Local energies for hard-core bosons on a graph of six sites and seven bonds

The bonds ⟨ij⟩ are 1–2, 2–3, 2–4, 2–5, 3–5, 4–5, 5–6. N bosons, at most one to a site, have H = Σ [V nᵢnⱼ − t(bᵢ†bⱼ + bⱼ†bᵢ)]. Enclose the lowest eigenvalue E₀ for
  (a) N = 3; t = 3; V = 1
  (b) N = 3; t = 2; V = 1
  (c) N = 3; t = 1 on 1–2, 5–6 and 2 elsewhere; V = −4 on 1–2, 5–6 and −2 elsewhere

Bounds are rounded outwards (lower ones down, upper ones up). Percentages come from the rounded numbers as printed.

(a) No off-diagonal element is positive, so by Perron–Frobenius some ground state is nonnegative and has every symmetry. Up to the site permutations (3 4) and (1 6)(2 5), the amplitudes (with their weights) are ψ₁ on 111000 (4), ψ₂ on 110010 (2), ψ₃ on 110001 (2), ψ₄ on 101100 (2), ψ₅ on 101010 (4), ψ₆ on 101001 (2), ψ₇ on 011100 (2), ψ₈ on 011010 (2). The weight w counts the configurations that share an amplitude. H is symmetric for the squared norm Σ wψ², and ⟨H⟩ = Σ wψ(Hψ)/Σ wψ². On the amplitudes, H acts as
  (Hψ)₁ = 2ψ₁ − 3ψ₂ − 3ψ₄ − 3ψ₅
  (Hψ)₂ = −6ψ₁ + 2ψ₂ − 3ψ₃ − 6ψ₅
  (Hψ)₃ = −3ψ₂ − 2ψ₃ − 6ψ₆
  (Hψ)₄ = −6ψ₁ − 6ψ₅ − 3ψ₇
  (Hψ)₅ = −3ψ₁ − 3ψ₂ − 3ψ₄ + ψ₅ − 3ψ₆ − 3ψ₈
  (Hψ)₆ = −6ψ₃ − 6ψ₅
  (Hψ)₇ = −3ψ₄ − ψ₇ − 6ψ₈
  (Hψ)₈ = −6ψ₅ − 6ψ₇ + 3ψ₈
The row sums are −7, −13, −11, −15, −14, −12, −10, −9, so E₀ ≥ −15 (Gershgorin).

For any positive ψ, the lowest level is a weighted average of the entry-by-entry ratios Hψ/ψ, as the overlap of ψ with that nonnegative ground state shows. So the least ratio is a lower bound (Barta), while ⟨H⟩ is an upper bound. ψ = (2, 3, 3, 3, 3, 3, 2, 2) gives Hψ = (−23, −33, −33, −36, −36, −36, −23, −24), with ratios −11.5, −11, −11, −12, −12, −12, −11.5, −12. The least gives E₀ ≥ −12, and ⟨H⟩ = (−184 − 198 − 198 − 216 − 432 − 216 − 92 − 96)/(16 + 18 + 18 + 18 + 36 + 18 + 8 + 8) = −408/35 ≤ −11.6571.

ψ = (45, 64, 62, 71, 70, 68, 47, 48) gives Hψ = (−525, −748, −724, −831, −818, −792, −548, −558), with ratios of about −11.67, −11.69, −11.68, −11.70, −11.69, −11.65, −11.66, −11.625. The least gives E₀ ≥ −831/71 ≥ −11.7043, and ⟨H⟩ = (−94500 − 95744 − 89776 − 118002 − 229040 − 107712 − 51512 − 53568)/(8100 + 8192 + 7688 + 10082 + 19600 + 9248 + 4418 + 4608) ≤ −11.6750.

Hence −11.7043 ≤ E₀ ≤ −11.6750, a gap of 0.25% of the trial energy's depth below the best unsymmetrized configuration (at 0). Numerically (uncertified) E₀ ≈ −11.6751, so the lower bound has over 99% of the slack.

(b) Now
  (Hψ)₁ = 2ψ₁ − 2ψ₂ − 2ψ₄ − 2ψ₅
  (Hψ)₂ = −4ψ₁ + 2ψ₂ − 2ψ₃ − 4ψ₅
  (Hψ)₃ = −2ψ₂ − ψ₃ − 4ψ₆
  (Hψ)₄ = −4ψ₁ − 4ψ₅ − 2ψ₇
  (Hψ)₅ = −2ψ₁ − 2ψ₂ − 2ψ₄ + ψ₅ − 2ψ₆ − 2ψ₈
  (Hψ)₆ = −4ψ₃ − 4ψ₅
  (Hψ)₇ = −2ψ₄ − 4ψ₈
  (Hψ)₈ = −4ψ₅ − 4ψ₇ + 3ψ₈
The row sums are −4, −8, −7, −10, −9, −8, −6, −5, so E₀ ≥ −10.

ψ = (2, 3, 3, 3, 3, 3, 2, 2) gives Hψ = (−14, −20, −21, −24, −23, −24, −14, −14), with ratios of about −7, −6.67, −7, −8, −7.67, −8, −7, −7. The least gives E₀ ≥ −8, and ⟨H⟩ = (−112 − 120 − 126 − 144 − 276 − 144 − 56 − 56)/(16 + 18 + 18 + 18 + 36 + 18 + 8 + 8) = −517/70 ≤ −7.3857.

ψ = (12, 17, 18, 20, 19, 20, 12, 12) gives Hψ = (−88, −126, −132, −148, −143, −148, −88, −88), with ratios of about −7.33, −7.41, −7.33, −7.4, −7.53, −7.4, −7.33, −7.33. The least gives E₀ ≥ −143/19 ≥ −7.5264, and ⟨H⟩ = (−4224 − 4284 − 4752 − 5920 − 10868 − 5920 − 2112 − 2112)/(576 + 578 + 648 + 800 + 1444 + 800 + 288 + 288) ≤ −7.4127.

Hence −7.5264 ≤ E₀ ≤ −7.4127, a gap of 1.5% of the trial energy's depth below the best unsymmetrized configuration (at 0). Numerically E₀ ≈ −7.4134, so the lower bound has over 99% of the slack.

(c) Now
  (Hψ)₁ = −6ψ₁ − 2ψ₂ − 2ψ₄ − 2ψ₅
  (Hψ)₂ = −4ψ₁ − 6ψ₂ − ψ₃ − 4ψ₅
  (Hψ)₃ = −ψ₂ − 6ψ₃ − 4ψ₆
  (Hψ)₄ = −4ψ₁ − 4ψ₅ − ψ₇
  (Hψ)₅ = −2ψ₁ − 2ψ₂ − 2ψ₄ − 2ψ₅ − ψ₆ − ψ₈
  (Hψ)₆ = −4ψ₃ − 2ψ₅
  (Hψ)₇ = −ψ₄ − 6ψ₇ − 4ψ₈
  (Hψ)₈ = −2ψ₅ − 4ψ₇ − 6ψ₈
The row sums are −12, −15, −11, −9, −10, −6, −11, −12, so E₀ ≥ −15.

ψ = (4, 5, 3, 3, 3, 2, 3, 3) gives Hψ = (−46, −61, −31, −31, −35, −18, −33, −36), with ratios of about −11.5, −12.2, −10.33, −10.33, −11.67, −9, −11, −12. The least gives E₀ ≥ −61/5 = −12.2, and ⟨H⟩ = (−736 − 610 − 186 − 186 − 420 − 72 − 198 − 216)/(64 + 50 + 18 + 18 + 36 + 8 + 18 + 18) = −1312/115 ≤ −11.4086.

ψ = (12, 16, 6, 8, 9, 4, 8, 9) gives Hψ = (−138, −186, −68, −92, −103, −42, −92, −104), with ratios of about −11.5, −11.625, −11.33, −11.5, −11.44, −10.5, −11.5, −11.56. The least gives E₀ ≥ −93/8 = −11.625, and ⟨H⟩ = (−6624 − 5952 − 816 − 1472 − 3708 − 336 − 1472 − 1872)/(576 + 512 + 72 + 128 + 324 + 32 + 128 + 162) ≤ −11.5056.

Hence −11.625 ≤ E₀ ≤ −11.5056, a gap of 2.2% of the trial energy's depth below the best unsymmetrized configuration (at −6). Numerically E₀ ≈ −11.5091, so the lower bound has 97% of the slack.